Moment hierarchy for the spin-1/2 anisotropic XY model on the pendant-spin hyperhoneycomb lattice, J = (1, 1, 1), η = 0.5

Spins 1/2 with Pauli matrices X, Y, Z sit on the infinite hyperhoneycomb lattice with one extra site hanging from every site. Its 3D cell has eight sites (A1 to A4, B1 to B4), and A2(0,1,0) is A2 shifted by (0,1,0) cells. Each cell's ten bonds form three symmetry classes:
class 1, J₁ = 1: A1–A3, A2–A4 (making dimers)
class 2, J₂ = 1: A1–A2, A1–A2(0,1,0), A3–A4(0,0,1), A3–A4(−1,0,1) (making chains)
class 3, J₃ = 1: A1–B1, A2–B3, A3–B4, A4–B2 (to the pendant sites, making dimers)
H = Σ J (XᵢXⱼ + η YᵢYⱼ) counts each bond once, with η = 0.5. Bound the ground-state energy per site, e.

Bounds and proved ranges are rounded outwards (lower ends down, upper ends up). Gaps and percentages come from the printed numbers.

Let x₁, x₂, x₃ be the means of ⟨XX⟩ over each class and y₁, y₂, y₃ those of ⟨YY⟩ over each class. Then e = 0.25 x₁ + 0.5 x₂ + 0.5 x₃ + 0.125 y₁ + 0.25 y₂ + 0.25 y₃. One bond splits into blocks with ZZ = −1 and 1, with levels −1.5, 1.5, −0.5, 0.5. Term by term, e ≥ −(5/4) × 1.5 = −1.8750.

Any state bounds e from above. These repeat a unit along the given cell vectors, perhaps with commuting or disjoint gates on top, so that interval arithmetic can evaluate them on the infinite lattice.
optimized unit | repeated by | e ≤
eight unentangled spins | (1,0,0) (0,1,0) (0,0,1) | −1.25 + 10⁻⁶
eight spins with 10 commuting gates exp(−iθSᶻSᶻ), one a bond, in local axes | (1,0,0) (0,1,0) (0,0,1) | −1.2859
one 16-site cluster | (1,1,0) (1,0,−1) (1,−1,0) | −1.2802
one 16-site cluster joined by three 4-site gates | (1,0,0) (0,2,0) (0,1,−1) | −1.2868

The matrix ⟨P†Q⟩ over any list of operators is positive semidefinite in every state. A ground state averaged over symmetries keeps its energy, so entries can be equated under translations and 16 point operations, and many vanish or coincide by spin symmetries and time reversal. Optimizing over the remaining entries, or moments, is a semidefinite program, whose dual certificate is verified in interval arithmetic. Lists are centred on A1 and B1, with 1 included, and reach is the sum of an operator's sites' distances from the centre, in bonds. For example, with A1, A3, A2, B1 as sites 0 to 3, the matrix's real part includes
P \ Q | X₀ | X₁ | X₂ | iZ₀Y₂ | iZ₀Y₃
X₀ | 1 | x₁ | x₂ | y₂ | y₃
X₁ | x₁ | 1 | ⟨X₁X₂⟩ | 0 | 0
X₂ | x₂ | ⟨X₁X₂⟩ | 1 | −⟨Z₀Z₂⟩ | 0
iZ₀Y₂ | y₂ | 0 | −⟨Z₀Z₂⟩ | 1 | ⟨Y₂Y₃⟩
iZ₀Y₃ | y₃ | 0 | 0 | ⟨Y₂Y₃⟩ | 1

rung | operators added (how many at each centre) | moments | e ≥ | relative gap to −1.2868 | seconds
1 | X, Y, Z to reach 1 (15+6); H's own bond strings to reach 1 (8+2) | 21 | −1.3976 | 8.6% | <0.1
2 | X, Y, Z to reach 2 (42+15); H's own bond strings to reach 3 (26+8) | 160 | −1.3976 | 8.6% | <0.1
3 | other Pauli strings on bonds to reach 1 (28+7) | 186 | −1.2987 | 0.92% | <0.1
4 | products of spins two steps apart to reach 2 (135+27) | 819 | −1.2916 | 0.37% | 0.3
5 | three-spin products to reach 2 (162+0) | 819 | −1.2892 | 0.19% | 0.5
6 | H's own bond strings to reach 7 (134+62); other Pauli strings on bonds to reach 3 (91+28); three-spin products to reach 3 (405+81) | 3265 | −1.2877 | 0.070% | 11
Three-spin products live on connected triples.

Starting from rung 5's −1.2892, each group of operators is either dropped or extended by one shell, and the extensions' gains were used to choose rung 6:
operators | e ≥ if dropped | next reach (how many) | moments | e ≥ if extended
X, Y, Z | −1.2892 | 3 (96+42) | 1704 | −1.2890
H's own bond strings | −1.2897 | 5 (62+26) | 1404 | −1.2884
other Pauli strings on bonds | −1.2893 | 3 (91+28) | 1506 | −1.2889
products of spins two steps apart | −1.2919 | not run | – | –
three-spin products | −1.2916 | 3 (405+81) | 1506 | −1.2879
Dropping products of spins two steps apart costs most, 0.0027 or 113% of that rung's gap. Of the extensions that were run, that of three-spin products gains most, 0.0013 or 54% of that rung's gap. Adding other Pauli strings on bonds gained 0.0989 at first, but only 0.0001 of that is lost by dropping them now.

Rung 6 raises the −1.8750 found by hand to −1.2877, with a separate certificate that isn't printed. So −1.2877 ≤ e ≤ −1.2868. Diagonalizing 16 sites with periods (1,1,0) (1,0,−1) (1,−1,0) gives an uncertified −1.2874. Minimizing and maximizing a mean under rung 5 and e ≤ −1.2868 bounds it too.
symmetry-averaged mean | rung 6, uncertified | best trial state | proved range
x₁ | −0.954 | −0.957 | −0.974 to −0.919
x₂ | −0.954 | −0.957 | −0.973 to −0.920
x₃ | −0.988 | −0.989 | not run
y₁ | −0.090 | −0.084 | not run
y₂ | −0.090 | −0.085 | not run
y₃ | −0.178 | −0.171 | −0.258 to −0.129
XX on A1–B3 (2 steps) | 0.958 | not run | 0.925 to 0.975
XX on A1–B4 (2 steps) | 0.958 | not run | 0.924 to 0.975
XX on A1–A3(1,0,0) (3 steps) | −0.947 | not run | −0.996 to −0.863
XX on A1–B2 (3 steps) | −0.957 | not run | not run
XX on A1–A1(1,0,0) (4 steps) | 0.948 | not run | not run

At other values of η, rung 5 and a state with commuting gates, its repeating unit and angles chosen afresh for each row, give these bounds, beside some of the rung's uncertified means:
η | e ≥ | e ≤ | relative gap | y₁ | y₂ | y₃ | XX on A1–B3
−0.1 | −1.2515 | −1.2514 | 0.0080% | 0.02 | 0.02 | 0.03 | 1.00
0.1 | −1.2515 | −1.2514 | 0.0080% | −0.02 | −0.02 | −0.03 | 1.00
0.3 | −1.2636 | −1.2630 | 0.048% | −0.05 | −0.05 | −0.11 | 0.99
0.7 | −1.3324 | −1.3195 | 0.98% | −0.16 | −0.16 | −0.31 | 0.89
0.9 | −1.4047 | −1.3632 | 3.0% | −0.32 | −0.32 | −0.51 | 0.70
1.3 | −1.7588 | −1.7336 | 1.5% | −0.84 | −0.84 | −0.94 | 0.12